An infinite staggered square bilayer of Cl, with a cell of 4.5 bohr and model ions

The sheet has two perpendicular axes of 4.5 bohr, and each cell holds Cl at (0, 0, 1.55), (1/2, 1/2, −1.55), given as two fractions of those axes and a height z in bohr. The atoms are clamped model ions, with Z = 7, r_c = 0.74 for Cl. They repel as point charges, and attract an electron by −Z[erf(2r/r_c + 2) + erf(2r/r_c − 2)]/2r. Electrons, N = 14 per cell, move in all of three-dimensional space with kinetic energy p²/2 and repulsion 1/r (atomic units). Bound the ground-state energy per cell, e, in the limit of large periodic supercells. Then do the same for a second geometry (buckled honeycomb sheet), with N = 14. That sheet has two axes of 6.5 bohr at 120°, and each cell holds Cl at ±(1/3, 2/3, 0.8), given as two fractions of those axes and a height z in bohr.

Bounds are rounded outwards (lower ones down, upper ones up). Gaps, percentages and bounds on energy differences come from the printed numbers.

From below. Replace the repulsion by erf(r/s)/r with s = 1.2, which is smaller and has a positive Fourier transform. Its energy then lies above its tangent at any reference charge (Onsager). Neutralize each ion by Gaussian clouds ∝ exp(−r²/w²), with the charges 7 (w = 1.6). The electrons become independent, and a cloud of charge q adds q erf(r/√(w² + s²))/r to its ion's potential, which makes it short-ranged:

r | 0.4 | 0.7 | 1 | 2 | 3
Cl | 2.2 | −0.60 | −2.2 | −0.55 | −0.079

The constants per cell are −N/(s√π) = −6.582 for the electrons' self-energy, −21.587 for the clouds', and 1.205 from the leftover repulsions Σqq′ erfc(d/√(w² + w′² + s²))/d between sites at distance d. They come from these pairs, at unrounded d:

pair | d | number per cell | energy
Cl–Cl | 4.442 | 4 | 0.625
Cl–Cl | 4.500 | 4 | 0.565
Cl–Cl | 6.364 | 4 | 0.014
others | – | – | 0.0009

Neumann walls can only lower the levels, so cut space at a centred slab of thickness 12. Outside it the potential exceeds −0.0027, so nothing there lies below the Fermi level, −0.0230. Each screened ion's potential is negative from the walls on, so adding its mirror images lowers the potential inside and makes it periodic. Those bands are certified with 1173 cosine and plane waves, where a Schur complement for the others costs 0.0095, and on 100 k-points, where concavity in k costs 0.068. With both allowances they sum to at least −5.534, and the occupied ones, with all but the farthest waves' part of that complement, are:

band | near k = 0 | sampled range | electrons | energy
1 | −0.988 | −0.988 to −0.700 | 2 | −1.723
2 | −0.786 | −0.786 to −0.681 | 2 | −1.486
3 | −0.350 | −0.454 to −0.324 | 2 | −0.793
4 | −0.139 | −0.417 to −0.139 | 2 | −0.658
5 | −0.110 | −0.314 to −0.107 | 2 | −0.394
6 | −0.062 | −0.224 to −0.027 | 2 | −0.248
7 | 0.072 | −0.163 to 0.072 | 1.28 | −0.117
8 | 0.076 | −0.127 to 0.091 | 0.72 | −0.045
The energies total −5.464. Concavity, the farthest waves and rounding take off another 0.070.

From above. Take Bloch orbitals that vanish on the walls (1104 waves, periodic parts frozen around each of 25 k-points). Confining the electric field to the slab can only raise its energy (Thomson), which bounds the electrostatics by an Ewald sum over mirror images, whose cores only repel. The freezing damps exchange at separation r by no more than a factor 1 − (r/12)², and what lies beyond is negative and dropped.

trial state | kinetic | ions and Hartree ≤ | exchange ≤ | e ≤ | time
unpolarized | 10.500 | −32.684 | −5.044 | −27.22 | 13 s

The lower bound depends on the clouds as follows, each with its own s. The sums list the three constants in the order above, and gaps are relative to the trial state's exchange energy.

clouds | s | constants + bands | e ≥ | gap to −27.22, over 5.044 | time
points (w = 0) | 2 | −3.949 − 27.645 + 0.138 − 5.534 | −36.99 | 194% | 3 s
7 (w = 1.6) | 1.2 | −6.582 − 21.587 + 1.205 − 5.534 | −32.50 | 105% | 2 s

At fixed clouds, s trades two losses, measured here in the best trial state: the dropped repulsion erfc(r/s)/r, mirror images included, and the energy of the density's fluctuations about its mean.

s | dropped repulsion | fluctuations | constants + bands | e ≥
0.54 | 0.416 | 9.94 | −14.627 − 23.768 + 0.580 − 1.653 | −39.47
0.84 | 1.04 | 5.11 | −9.403 − 22.908 + 0.779 − 2.749 | −34.29
1.2 | 2.22 | 2.80 | −6.582 − 21.587 + 1.205 − 5.534 | −32.50
1.5 | 3.58 | 1.87 | −5.266 − 20.367 + 1.773 − 9.169 | −33.03
1.8 | 5.25 | 1.33 | −4.388 − 19.123 + 2.587 − 13.444 | −34.37

The walls can also be moved in. The spreads are the electrons' uncertified rms z.

slab | potential outside ≥ | e ≥ (Neumann) | spread | e ≤ (Dirichlet) | spread
8 | −0.25 | −33.40 | some at the floor | −26.63 | 1.79
10 | −0.031 | −32.55 | some at the floor | −27.15 | 1.92
12 | −0.0027 | −32.50 | 1.95 | −27.22 | 1.96

So −32.50 ≤ e ≤ −27.22, a gap of 0.377 per electron. Per cell it is 105% of the trial exchange energy and 19% of the upper bound's size. Narrowing the slab to 8 costs 0.90 below and 0.59 above, and there the proved floor outside, which is not sharp, limits the Fermi level. At s = 1.2 the two losses make up 42.0% and 53.0% of the gap, and the band sum's allowances 1.5%, which leaves 3.5% for the rest.

The second sheet. With s = 1.3 and the clouds 7 (w = 1.6), the pair terms include 0.975 from 3 Cl–Cl at 4.080 and 0.019 from 6 Cl–Cl at 6.500. In a slab of 11, the floor outside is −0.0020 and the bands fill to −0.0522:

band | near k = 0 | sampled range | electrons | energy
1 | −0.979 | −0.979 to −0.885 | 2 | −1.858
2 | −0.705 | −0.851 to −0.705 | 2 | −1.585
3 | −0.374 | −0.460 to −0.374 | 2 | −0.845
4 | −0.374 | −0.396 to −0.342 | 2 | −0.755
5 | −0.282 | −0.308 to −0.228 | 2 | −0.539
6 | −0.198 | −0.215 to −0.113 | 2 | −0.356
7 | −0.131 | −0.131 to −0.037 | 1.34 | −0.129
8 | −0.131 | −0.131 to −0.027 | 0.66 | −0.060
The energies total −6.127. Concavity, the farthest waves and rounding take off another 0.046.

trial state | kinetic | ions and Hartree ≤ | exchange ≤ | e ≤ | time
unpolarized | 10.200 | −32.591 | −4.906 | −27.29 | 14 s

clouds | s | constants + bands | e ≥ | gap to −27.29, over 4.906 | time
points (w = 0) | 2 | −3.949 − 27.645 + 0.141 − 5.157 | −36.61 | 190% | 22 s
7 (w = 1.6) | 1.3 | −6.076 − 21.187 + 0.995 − 6.173 | −32.45 | 105% | 21 s

s | dropped repulsion | fluctuations | constants + bands | e ≥
0.59 | 0.475 | 8.88 | −13.388 − 23.645 + 0.494 − 1.682 | −38.23
0.91 | 1.16 | 4.59 | −8.680 − 22.671 + 0.656 − 2.993 | −33.69
1.3 | 2.40 | 2.51 | −6.076 − 21.187 + 0.995 − 6.173 | −32.45
1.6 | 3.64 | 1.72 | −4.937 − 19.951 + 1.389 − 9.564 | −33.07
2 | 5.58 | 1.14 | −3.949 − 18.309 + 2.132 − 14.631 | −34.76

slab | potential outside ≥ | e ≥ (Neumann) | spread | e ≤ (Dirichlet) | spread
7 | −0.18 | −32.82 | some at the floor | −26.95 | 1.27
9 | −0.022 | −32.47 | 1.38 | −27.25 | 1.36
11 | −0.0020 | −32.45 | 1.37 | −27.29 | 1.40

So −32.45 ≤ e ≤ −27.29, a gap of 0.369 per electron. Per atom, the second energy minus the first lies between −2.62 and 2.61, though the upper bounds alone differ by −0.04.